Weighted cluster bounds for the spinless t–V model on the hyperhoneycomb lattice at n = 1/2

Spinless fermions move on an infinite three-dimensional lattice with sites A, B, C and D in each cell. Each cell's bonds, with the far end's cell offset in brackets, are of two types:
  α (zigzag chains): A–B, C–D, B–A(1,0,0), D–C(0,1,0)
  β (between chains): B–C, D–A(0,0,1)
Each site has three bonds.

  H = Σ_bonds [−t T_ij + V q_i q_j],

with T_ij = c†_i c_j + h.c. and q_i = n_i − ½. Here t = 1 and V = 1.5. There are n = 1/2 fermions per site, or 2 per cell, and e is the ground-state energy per site. How well do clusters of 2 to 14 sites bound e from below?

Bounds are rounded outwards (lower ones down, upper ones up). Unless stated otherwise, gaps and percentages come from the printed numbers.

Single bonds. First write H as a sum of two-site operators h.
  α, 4 per cell: h = −T_12 + 1.5 q_1 q_2. With N = 0 to 2 fermions the lowest levels are 0.375, −1.375 and 0.375.
  β, 2 per cell: the same h as α.
The minima add, so e ≥ [4 × (−1.375) + 2 × (−1.375)]/4 = −2.0625.

Upper bounds come from trial states. Uncorrelated sites, filled at random, have energy 0. A Hartree–Fock state (densities that differ by up to 0.60 on equivalent sites) gives e ≤ −0.9567. Separate rods holding 5/6 of the bonds, in matrix-product states of bond dimension 50, give e ≤ −0.8955. A gap is the distance from a lower bound to −0.9567, relative to the energy 0.9567 gained over the uncorrelated sites.

Anderson's clusters. Averaging a ground state over the lattice's symmetries keeps its energy and gives equivalent terms equal means. All sites are equivalent. So if a cluster operator h has the same total coefficient, for each type of term, as one cell of H, then 4e = ⟨h⟩, which is at least the lowest level λ of h over all sectors of particle number. Particle–hole symmetry makes a chemical potential unnecessary. A cluster's means refer to the lowest state of h, or to a mixture if there are several. The table gives the lower bound on e when each total is shared equally, and when the shares are optimized. Sites are named by position, so B100 is site B of cell (1,0,0).
row | sites | shape | bonds | largest sector | equal weights | optimized | gap | seconds
(a) | A000 B000 C000 | path | 1α 1β | 3 | −1.4837 | −1.4837 | 55% | <0.1
(b) | A000 B000 C000 A100 | star | 2α 1β | 6 | −1.1313 | −1.1313 | 18% | <0.1
(c) | B000 C000 D000 B010 C010 | path | 2α 2β | 10 | −1.2887 | −1.2887 | 35% | <0.1
(d) | A000 B000 C000 D000 A100 | tree | 3α 1β | 10 | −1.2179 | −1.1194 | 17% | <0.1
(e) | B001 C100 D100 A101 B101 C110 | tree | 4α 1β | 20 | −1.1048 | −1.1048 | 15% | <0.1
(f) | A000 B000 C000 D000 A010 B010 C010 | path | 4α 2β | 35 | −1.3038 | −1.2599 | 32% | <0.1
(g) | B001 C001 C100 D100 A101 B101 C110 | tree | 4α 2β | 35 | −1.2444 | −1.0998 | 15% | 0.1
(h) | B001 C001 C100 D100 A101 B101 C101 C110 | tree | 4α 3β | 70 | −1.2042 | −1.0950 | 14% | 0.1
(i) | A001 B001 C001 C100 D100 A101 B101 C110 | tree | 5α 2β | 70 | −1.1532 | −1.0816 | 13% | 0.2
(j) | A000 B000 C000 D000 A010 B010 C010 A100 A110 | tree | 6α 2β | 126 | −1.1290 | −1.1190 | 17% | 0.1
(k) | B000 C000 D000 A001 A010 B010 C010 D010 A110 | tree | 5α 3β | 126 | −1.2206 | −1.0794 | 13% | 0.3
(l) | B000 C000 D000 A001 B001 A100 B100 C100 D100 A101 | 10-ring | 6α 4β | 252 | −1.2566 | −1.2514 | 31% | 0.3
(m) | B011 D100 A110 B110 C110 D110 A111 B111 C120 A210 | tree | 7α 2β | 252 | −1.1140 | −1.0731 | 12% | 0.3
(n) | B000 C000 D000 B010 C010 A100 B100 C100 D100 A110 B110 C110 | 12-ring | 8α 4β | 924 | −1.2081 | −1.2081 | 26% | 0.2
(o) | B001 B011 C100 D100 A101 B101 B110 C110 D110 A111 B111 C120 | tree | 8α 3β | 924 | −1.1583 | −1.0654 | 11% | 0.8
(p) | B000 C000 D000 A001 B010 C010 A100 B100 C100 D100 A101 A110 B110 C110 | 12-ring, two dangling sites | 8α 6β | 3432 | −1.1585 | −1.1153 | 17% | 2
(q) | B001 B011 C100 D100 A101 B101 A110 B110 C110 D110 A111 B111 C120 A210 | tree | 10α 3β | 3432 | −1.0863 | −1.0379 | 8.5% | 3
With equal weights (c), (d), (f), (g), (h), (i), (j), (k), (l), (m), (n), (o) and (p) each lose to some smaller cluster. Optimized, (i) with 8 sites beats every equal-weight row. At equal size, optimized (m) beats (l), (o) beats (n) and (q) beats (p) despite having fewer bonds.

Number the sites as listed, from 1. Row (d) has bonds α 12 25 34, β 23. Its optimized weights round to
  h = −3.76(T_12 + T_25)/2 − 0.24 T_34 − 2 T_23 + 6.22(q_1 q_2 + q_2 q_5)/2 − 0.22 q_3 q_4 + 3 q_2 q_3.
With 0, 1, 2, … fermions the lowest levels are about 2.25, −4.477, −4.477, −4.477, −4.477, 2.25. The proved minimum gives e ≥ −4.4774/4 ≥ −1.1194.

Row (k) has bonds α 23 37 56 69 78, β 12 34 67. In its certificate, h is the sum over rows of the coefficient times the average of the operators.
operators | equal share | mean at equal shares (uncertified) | optimized coefficient, rounded
T_ij on α bonds, total −4:
  T_23 | 1/5 | 0.40 | −0.81
  T_37 | 1/5 | 0.34 | −1.19
  T_56, T_69 | 2/5 | 0.66 | −1.53
  T_78 | 1/5 | 0.88 | −0.47
T_ij on β bonds, total −2:
  T_12 | 1/3 | 0.89 | −0.06
  T_34 | 1/3 | 0.81 | −0.78
  T_67 | 1/3 | 0.23 | −1.16
q_i q_j on α bonds, total 6:
  q_2 q_3 | 1/5 | −0.08 | 1.26
  q_3 q_7 | 1/5 | −0.07 | 2.65
  q_5 q_6, q_6 q_9 | 2/5 | −0.15 | 2.15
  q_7 q_8 | 1/5 | −0.21 | −0.06
q_i q_j on β bonds, total 3:
  q_1 q_2 | 1/3 | −0.22 | −0.06
  q_3 q_4 | 1/3 | −0.19 | 0.88
  q_6 q_7 | 1/3 | −0.05 | 2.18
The levels are about 2.25, −1.95, −4.18, −4.316, −4.318, −4.318, −4.316, −4.18, −1.95, 2.25. The proved minimum gives e ≥ −4.3177/4 ≥ −1.0795. A separate certificate, not shown, has less rounded coefficients, and its own minimum over all particle numbers gives −1.0794. Equal weights let ⟨T_12⟩ exceed ⟨T_67⟩ by 0.66, and the optimum brings both to about 0.50.

Reweighting (k) gains 0.1412, or 54% of its gap at equal weights. By the unrounded bounds of separate runs, reweighting only T_ij gives 85% of that gain and only q_i q_j gives 79%.

The gap 0.1227 of (k) splits among the terms of H by the difference of their uncertified means:
term | coefficient per site | mean in the bound | in the best trial state | part of the gap
T_ij on α bonds | −1 | 0.547 | 0.433 | 0.114
T_ij on β bonds | −0.5 | 0.499 | 0.435 | 0.032
q_i q_j on α bonds | 1.5 | −0.130 | −0.136 | −0.009
q_i q_j on β bonds | 0.75 | −0.117 | −0.136 | −0.014

Result: −1.0379 ≤ e ≤ −0.9567, a gap of 8.5%. The lower bound comes from row (q), by a separate certificate that is not shown.